Choosing N-representability conditions beyond P, Q and G: 7 electrons in 7 orbitals of the radical B=[C]C(C)=O

The radical C₃H₄BO (SMILES B=[C]C(C)=O, with its heavy atoms numbered from the left). Its heavy atoms lie in the xy plane. Bond lengths in Å: B–C2 1.36; C3–O 1.21. We keep 7 electrons in 7 localized ROHF/6-31G orbitals of the doublet, and freeze the other 28. Filled in the mean field: 1 = sp(O), 2 = πz(C3–O), 3 = πz(B–C2). Half filled: 4 = π(B–C2). Empty: 5 = πz*(B–C2), 6 = πz*(C3–O), 7 = outer πz(B–C2). Outer orbitals lie beyond the valence shells.

H = Σ h_pq E_pq + ½ Σ (pq|rs)(E_pq E_rs − δ_qr E_ps), where E_pq = a_p†a_q + b_p†b_q, and a and b annihilate up and down electrons. Our bounds are for this finite model, defined by these rounded integrals, with h_pq = h_qp, (pq|rs) = (qp|rs) = (rs|pq) and all others zero. Repulsion integrals under 15 were replaced by their mean field. All energies are in millihartree.
h11 = −3367, h22 = −2880, h33 = −2088, h44 = −1961, h55 = −1554, h66 = −2259, h77 = −1144, h14 = −21, h23 = −90, h25 = −180, h26 = 327, h27 = −35, h35 = 260, h36 = −79, h37 = 132, h56 = 119, h57 = −4, h67 = 52
(11|11) = 874, (11|22) = 599, (11|33) = 187, (11|44) = 175, (11|55) = 159, (11|66) = 452, (11|77) = 185, (22|22) = 584, (22|33) = 232, (22|44) = 209, (22|55) = 189, (22|66) = 495, (22|77) = 221, (33|33) = 443, (33|44) = 400, (33|55) = 392, (33|66) = 305, (33|77) = 379, (44|44) = 437, (44|55) = 377, (44|66) = 266, (44|77) = 351, (55|55) = 438, (55|66) = 234, (55|77) = 354, (66|66) = 540, (66|77) = 274, (77|77) = 352
(12|12) = 75, (16|16) = 44, (26|26) = 142, (34|34) = 18, (35|35) = 97, (36|36) = 41, (37|37) = 54, (57|57) = 51, (67|67) = 20
(11|14) = 26, (11|25) = 64, (11|26) = −198, (11|27) = 17, (11|35) = −33, (11|36) = 45, (11|56) = −41, (11|67) = −36, (22|23) = 17, (22|25) = 52, (22|26) = −106, (22|35) = −44, (22|36) = 56, (22|56) = −31, (22|67) = −40, (33|26) = 49, (33|35) = −67, (33|36) = −52, (33|37) = −66, (33|56) = 39, (33|57) = 25, (33|67) = 30, (44|26) = 37, (44|35) = −39, (44|36) = −50, (44|37) = −66, (44|56) = 33, (44|67) = 28, (55|23) = −18, (55|25) = −25, (55|26) = 29, (55|35) = 17, (55|36) = −50, (55|37) = −73, (55|56) = 27, (55|57) = −23, (55|67) = 25, (66|23) = 35, (66|25) = 30, (66|26) = 17, (66|35) = −70, (66|36) = 59, (66|37) = −32, (66|57) = 24, (66|67) = −38, (77|26) = 36, (77|35) = −39, (77|36) = −38, (77|37) = −47, (77|56) = 28, (77|67) = 22
(12|16) = −55, (23|26) = 21, (23|36) = 16, (25|26) = −26, (26|27) = −18, (26|56) = 19, (35|37) = 18, (35|56) = −20, (35|57) = −57, (35|67) = −15, (36|37) = 20, (36|56) = −18, (36|67) = −23, (37|56) = −16, (37|67) = −16

How cheaply can we bound the energy E of the lowest doublet to within 0.1? The variational 2-RDM (two-electron reduced density matrix) lower bound, or bootstrap, is a semidefinite program. Its unknowns are the one- and two-body moments (expectation values), and it minimizes ⟨H⟩ under conditions that the true state meets. The moments that it finds, the minimizer, need not be those of any state. They can be taken real, and averaged over spin rotations and the changes of orbitals' signs that leave H unchanged. For an open shell, averaging over rotations makes the program smaller but the bound weaker. We start with the sum rules ⟨N⟩ = 7, ⟨E_pq N⟩ = 7⟨E_pq⟩ and ⟨S²⟩ = ¾, and with ⟨O†O⟩ ≥ 0 for every O that removes two electrons (the P condition), adds two (Q) or moves one (G). At each step we try further conditions, going on to larger ones, up to a limit, if none gains much. We shortlist them by their results, and from that list keep the cheapest that meets the target, or else the cheapest that gains at least two thirds as much as the best.

For orbital 1, say, α1 = a1†a1, β1 = b1†b1, α1′ = 1 − α1, n1 = E11, m1 = 2 − n1, q1 = n1 − 1, S1 is its spin, and z1, s1 and d1 project on zero, single and double occupation. A configuration lists the number of electrons in each orbital. The upper bound comes from a trial state, here the lowest doublet eigenvector, at −11303.270. Its main configurations, with their weights rounded down, are 2221000 93.5%, 2021020 2.4%, 2201200 1.9%, 2021110 0.53%, 2121010 0.32%, 2211100 0.24%. Numbers are computed in floating point unless they are called proved. Proved bounds are rounded outwards. Unproved energies and gains can be off by 1 in their last digit, as we round them so that they add up. Working uses the printed numbers, an expectation value given without working uses the unrounded moments, and a 0 may be a small number rounded.

Step 1. P, Q and G give −11305.899, which leaves a gap of 2.629. We show a few of the moments, rounded, in units of 10⁻⁴. We mostly pick ones that differ a lot from the trial state's, or that a test below depends on.
moment | meaning | trial state | minimizer
q4 | excess electrons in π(B–C2) | 1 | 88
s4 | π(B–C2) singly occupied | 9999 | 9911
z3 | πz(B–C2) empty | 231 | 273
S3·S4 | spin correlation of πz(B–C2) and π(B–C2) | 2 | 154
S4·S5 | spin correlation of π(B–C2) and πz*(B–C2) | −2 | −130
E53² | a pair from πz(B–C2) to πz*(B–C2) | −2788 | −2962
E63² | a pair from πz(B–C2) to πz*(C3–O) | −583 | −1006
Against the trial state, the minimizer changes the terms of H that move no electrons by +5.77. Among the others, it saves most on moving a pair from πz(B–C2) to πz*(C3–O) (−1.73), then a pair from πz(B–C2) to πz*(B–C2) (−1.68), then an electron from πz(C3–O) to πz(B–C2) (−1.33).

To find the numbered tests, we scan thousands of simple inequalities at the minimizer, and pick a few that it breaks, favouring short ones with a large estimated gain. For contrast, we sometimes add one that it meets.

(1) The spin of π(B–C2) can couple to πz(B–C2) only while that holds one electron, and S3·S4 is −¾ in a singlet and ¼ in a triplet. So S3·S4 ≤ ¼ s3.
⟨¼ s3 − S3·S4⟩ = ¼(79) − 154 ≈ −134, which is impossible. The trial state gives 10.8.

(2) X = β3′ + β4 − α3′ takes integer values, so X(X − 1) ≥ 0.
⟨½X(X − 1)⟩ = ⟨α3′ − α3′β3′ − α3′β4 + β3′β4⟩ = 313 − 273 − 210 + 107 = −63, which is impossible. The trial state gives 24.5.

Erdahl's T1 condition is ⟨O†O + OO†⟩ ≥ 0 for any sum O of products of three annihilators. The three-body terms cancel. T2 is like T1, but for products of a creator followed by two annihilators. T2′ extends T2 by letting each of its two squares add its own single annihilators, on any of the same orbitals, to O. Braces limit O to some orbitals. Three sets in braces give the orbitals for each of O's three factors. We can ask that a few orbitals have a positive reduced density matrix, with only the electron numbers and spins that the other orbitals can complete. Its higher moments are new unknowns, shared with any other condition on those orbitals.
A condition's cost is its number of Lagrange multipliers: one for an equation or inequality, and r(r + 1)/2 for each spin block with r rows, which makes 3724 for P, Q and G. Its least eigenvalue is that of its matrix at the current minimizer, in the moments' units, with a row for each distinct product of operators. Its gain is the rise in the bound when we add it and solve again. A density matrix has a row for each allowed state. Higher moments are chosen to make the least eigenvalue as large as possible, even where kept conditions share them.
To search for good orbitals for a type of condition, we estimate the gains of many choices, solve with up to three of the most promising, and list the best. Other candidates may just take the orbitals of a numbered test. In all we solve with 12 conditions, and list 8.
condition | cost | least eigenvalue | gain
(1) alone | 1 | – | 0.458
T2 on {3}†{3}{4} | 4 | −166 | 0.421
density matrix of {3,4} | 15 | −67 | 0.458
T2′ on {3}†{3}{4} | 22 | −172 | 0.422
(1) for every choice of orbitals | 42 | – | 0.458
T1 on {3,5}{2,3,5}{2,4,6} | 281 | −140 | 0.822
T1 on {2,3,4,5,6} | 875 | −145 | 1.310
density matrix of {2,3,4,5} | 943 | −4.3 | 0.980
We keep T1 on {2,3,4,5,6}, and the gap falls to 1.319.

Step 2.
moment | meaning | trial state | minimizer
q4 | excess electrons in π(B–C2) | 1 | 32
s4 | π(B–C2) singly occupied | 9999 | 9968
m1q4 | holes in sp(O) times excess electrons in π(B–C2) | 1 | −14
E61² | a pair from sp(O) to πz*(C3–O) | −366 | −541
E63² | a pair from πz(B–C2) to πz*(C3–O) | −583 | −754

(3) An orbital that is empty or doubly occupied acts as a spin ½ (Anderson's pseudospin), which adding a pair flips. W = ¼[(n1 − 1)(n4 − 1) + (E14² + E41²)] is a product of the pseudospins of sp(O) and π(B–C2). It is ¼ or −¾ if neither is singly occupied, and otherwise 0. So W ≤ ¼(1 − s4).
⟨¼(1 − s4) − W⟩ = ⟨¼ − ¼ q4 − ¼ s4 + ¼ m1q4 − ½ E41²⟩ = 2500 − ¼(32) − ¼(9968) + ¼(−14) − ½(0) = −3.5, which is impossible. The trial state gives 0.2.

We solve with 11 conditions, and list 6.
condition | cost | least eigenvalue | gain
T2 on {2,3} | 39 | −8.8 | 0.027
(3) for every choice of orbitals | 42 | – | 0.011
T2 on {2,3,6}†{2}{3,5,6} | 216 | −15 | 0.100
density matrices of {2,3,5}, {2,3,6}, {2,5,6} and {3,5,6} | 420 | −0.93 | 0.363
T1 on {2,3,5,6,7} | 875 | −10 | 0.311
density matrix of {2,3,5,6} | 943 | −0.42 | 0.546
We keep the density matrix of {2,3,5,6}, and the gap falls to 0.773.

Step 3.
moment | meaning | trial state | minimizer
q4 | excess electrons in π(B–C2) | 1 | 19
S2·S4 | spin correlation of πz(C3–O) and π(B–C2) | 0 | −17
S3·S4 | spin correlation of πz(B–C2) and π(B–C2) | 2 | 26
E61² | a pair from sp(O) to πz*(C3–O) | −366 | −485
E76q4 | an electron from πz*(C3–O) to outer πz(B–C2), times excess electrons in π(B–C2) | 0 | 10

(4) This tests the amplitude for moving an electron from πz*(C3–O) to outer πz(B–C2) with the T1 operators u = a4b4a7, v = a4b4a5 and w = a4b4a6, writing (u,v) for ⟨u†v + vu†⟩.
(u,u) = ⟨α4β4α7 + α4′β4′α7′⟩ = ⟨1 − α4 − β4 − α7 + α4β4 + α4α7 + β4α7⟩ = −1, which is already impossible
(v,v) = ⟨α4β4α5 + α4′β4′α5′⟩ = ⟨1 − α4 − β4 − α5 + α4β4 + α4α5 + β4α5⟩ = 1
(w,w) = ⟨α4β4α6 + α4′β4′α6′⟩ = ⟨1 − α4 − β4 − α6 + α4β4 + α4α6 + β4α6⟩ = 9
(u,v) = ⟨−a7†a5 + a7†a5α4 + a7†a5β4⟩ = 0
(u,w) = ⟨−a7†a6 + a7†a6α4 + a7†a6β4⟩ = 5
(v,w) = ⟨−a6†a5 + a6†a5α4 + a6†a5β4⟩ = −2
For O = 2u − v − w, (O,O) = 4(−1) + 1 + 9 − 4(0) − 4(5) + 2(−2) = −18, which is impossible. The trial state gives 0.

We solve with 15 conditions, and list 8.
condition | cost | least eigenvalue | gain
(4) alone | 1 | – | 0.006
density matrices of {2,3,5}, {2,3,6}, {2,5,6} and {3,5,6} | 420 | 0.01 | 0.000
T2 on {3,4,5} | 423 | −9.5 | 0.014
T1 on {1,2,3,5,6} | 875 | −4.3 | 0.116
T1 on {2,3,5,6,7} | 875 | −3.6 | 0.079
density matrix of {1,2,3,6} | 943 | −0.12 | 0.334
density matrix of {4,5,6,7} | 943 | −0.24 | 0.033
T2′ on {2,5,6}†{5,6}{2,6,7} | 981 | −3.2 | 0.052
The last addition has cut the gain of the density matrices of {2,3,5}, {2,3,6}, {2,5,6} and {3,5,6} from 0.363 to 0.000. We keep the density matrix of {1,2,3,6}, and the gap falls to 0.439.

Step 4. The unit is now 10⁻⁵.
moment | meaning | trial state | minimizer
m3 | holes in πz(B–C2) | 5137 | 5317
S2·S4 | spin correlation of πz(C3–O) and π(B–C2) | 0 | −187
S3·S4 | spin correlation of πz(B–C2) and π(B–C2) | 21 | 279
E32 | an electron from πz(C3–O) to πz(B–C2) | 1597 | 1720
E73² | a pair from πz(B–C2) to outer πz(B–C2) | −5481 | −6010
Against the trial state, the minimizer changes the terms of H that move no electrons by +1.37. Among the others, it saves most on moving a pair from πz(B–C2) to outer πz(B–C2) (−0.29), then an electron from πz(C3–O) to πz(B–C2) (−0.22), then an electron from πz*(B–C2) to πz*(C3–O) (−0.20).

(5) Let T = S3 + S4, the spin of πz(B–C2) and π(B–C2), and R = S − T. They must couple to spin ½, so T·S = ½(S² + T² − R²) is 0 if T² = 0, and otherwise has these ranges: T² = ¾, −¼ to ¾; T² = 2, −½ to 1. So 3 + T² − 5 T·S ≥ 0.
⟨T²⟩ = ⟨¾ s3 + ¾ s4 + 2 S3·S4⟩ = ¾(623) + ¾(99873) + 2(279) = 75930
⟨T·R⟩ = ⟨S1·S3 + S2·S3 + S3·S5 + S3·S6 + S3·S7 + S1·S4 + S2·S4 + S4·S5 + S4·S6 + S4·S7⟩ = 0 + (−165) + (−176) + (−66) + (−18) + (−23) + (−187) + (−76) + (−54) + 76 = −689
With T·S = T² + T·R, ⟨3 + T² − 5 T·S⟩ = ⟨3 − 4 T² − 5 T·R⟩ = 300000 − 4(75930) − 5(−689) = −275, which is impossible. The trial state gives 346.

Doublet or quartet limits O to that spin.
We solve with 16 conditions, and list 10.
condition | cost | least eigenvalue | gain
(5) for every choice of orbitals | 21 | – | 0.017
T2 on {3,4} | 39 | −63 | 0.008
T2′ on {3,5}†{4}{3,5} | 115 | −131 | 0.025
T1 on {1}{2,6,7}{2,3,5,7} | 255 | −15 | 0.014
density matrices of {2,3,4}, {3,4,5}, {3,4,6} and {3,4,7} | 420 | −18 | 0.049
T1 on {2,3,5,6,7} | 875 | −34 | 0.055
T1 on {1,2,3,5,6} | 875 | 5.9 | 0.000
density matrix of {2,3,4,5} | 943 | −4.5 | 0.083
quartet T2 on {2,3,5,6,7} | 1275 | −38 | 0.162
T1 on {1,2,5,6}{2,3,6,7}{1,2,3,5,7} | 2421 | −34 | 0.095
We keep quartet T2 on {2,3,5,6,7}, and the gap falls to 0.277.

Step 5. The unit is now 10⁻⁴.
moment | meaning | trial state | minimizer
d7 | outer πz(B–C2) doubly occupied | 8 | 9
S2·S4 | spin correlation of πz(C3–O) and π(B–C2) | 0 | −24
S3·S4 | spin correlation of πz(B–C2) and π(B–C2) | 2 | 30
S4·S7 | spin correlation of π(B–C2) and outer πz(B–C2) | 0 | 7
E73² | a pair from πz(B–C2) to outer πz(B–C2) | −548 | −580

(6) Let T = S1 + S2 + S4, the spin of sp(O), πz(C3–O) and π(B–C2), and X = s4 − s1 − s2. If just 4 is singly occupied, X = 1 and a spin is left over, so T² ≥ ¾. Otherwise X ≤ 0. So T² ≥ ¾X.
⟨T² − ¾X⟩ = ⟨(3/2) s1 + (3/2) s2 + 2 S1·S2 + 2 S1·S4 + 2 S2·S4⟩ = (3/2)(3) + (3/2)(74) + 2(0) + 2(−3) + 2(−24) = 61.5, so it holds. The trial state gives 107.

(7) The spin of π(B–C2) can couple to outer πz(B–C2) only while that holds one electron. So S4·S7 ≤ ¼ s7.
⟨¼ s7 − S4·S7⟩ = ¼(14) − 7 = −3.5, which is impossible. The trial state gives 3.4.

(8) W = S3·S5 − 2 S3·S4 vanishes unless πz(B–C2) has an unpaired electron. If only orbital 5 has one too, W ≥ −¾, and if only 4 has, W ≥ −½. If both have, W is −¼ in the quartet and ¼ ± ½√7 in the doublets. So, rounding down, W ≥ −(9/8) s3.
⟨(9/8) s3 + S3·S5 − 2 S3·S4⟩ = (9/8)(57) + (−18) − 2(30) ≈ −13.9, which is impossible. The trial state gives 37.

We solve with 24 conditions, and list 12. From a long list like this one we also drop some at random, but never the best of all.
condition | cost | least eigenvalue | gain
(6) alone | 1 | – | 0.000
density matrix of {4,7} | 15 | −1.8 | 0.001
(7) for every choice of orbitals | 42 | – | 0.052
density matrix of {3,4,5} | 105 | −2.1 | 0.055
density matrices of {1,3,4}, {2,3,4}, {3,4,5} and {3,4,6} | 420 | −2.1 | 0.078
T2 on {2,3,5,6}†{2,4}{3,4,5,6} | 2236 | −20 | 0.059
T1 on {1,2,5,6}{2,3,6,7}{1,2,3,5,7} | 2421 | −1.4 | 0.024
T2′ on {2,3,5,6}†{2,4}{3,4,5,6} | 2891 | −20 | 0.060
quartet T2 on {1,2,3,5,6}†{1,3,4,5,6,7}{2,3,4,5,6,7} | 5565 | −9.0 | 0.008
all of T1 | 6958 | −4.5 | 0.067
T2′ on {2,3,4,5,6} | 10455 | −20 | 0.063
all of T2′ | 74781 | −22 | 0.259
We keep all of T2′, and the gap falls to 0.018.

These five additions cost 78817, and meet the target. Leaving out each addition in turn would lose 0.002, 0.005, 0.003, 0.000 and 0.259. So quartet T2 on {2,3,5,6,7}, the costliest that the target can spare, could now be dropped, which would save 1275 and leave a gap of 0.018. For comparison, P, Q and G would leave 0.626 with all of T1 at a cost of 6958, or 0.025 with all of T2′ at a cost of 74781.

For the member of the multiplet with Sz = S, which S₊ annihilates, instead of the average over rotations, P, Q and G alone would cost 10675 and leave an energy gap of 1.678.

For the conditions that we kept, the Lagrange multipliers write H as a constant plus terms with nonnegative expectation values (a sum-of-squares certificate, too long to print). Rounding them and the trial state, checking in exact arithmetic and rounding the result outwards proves −11303.290 ≤ E ≤ −11303.270.
Evaluating the certificate in the trial state shows where the remaining gap is, rounded so as to add up: 0.001 in Q, 0.001 in the density matrix of {2,3,5,6} and 0.016 in all of T2′. The other conditions have under 0.001 each.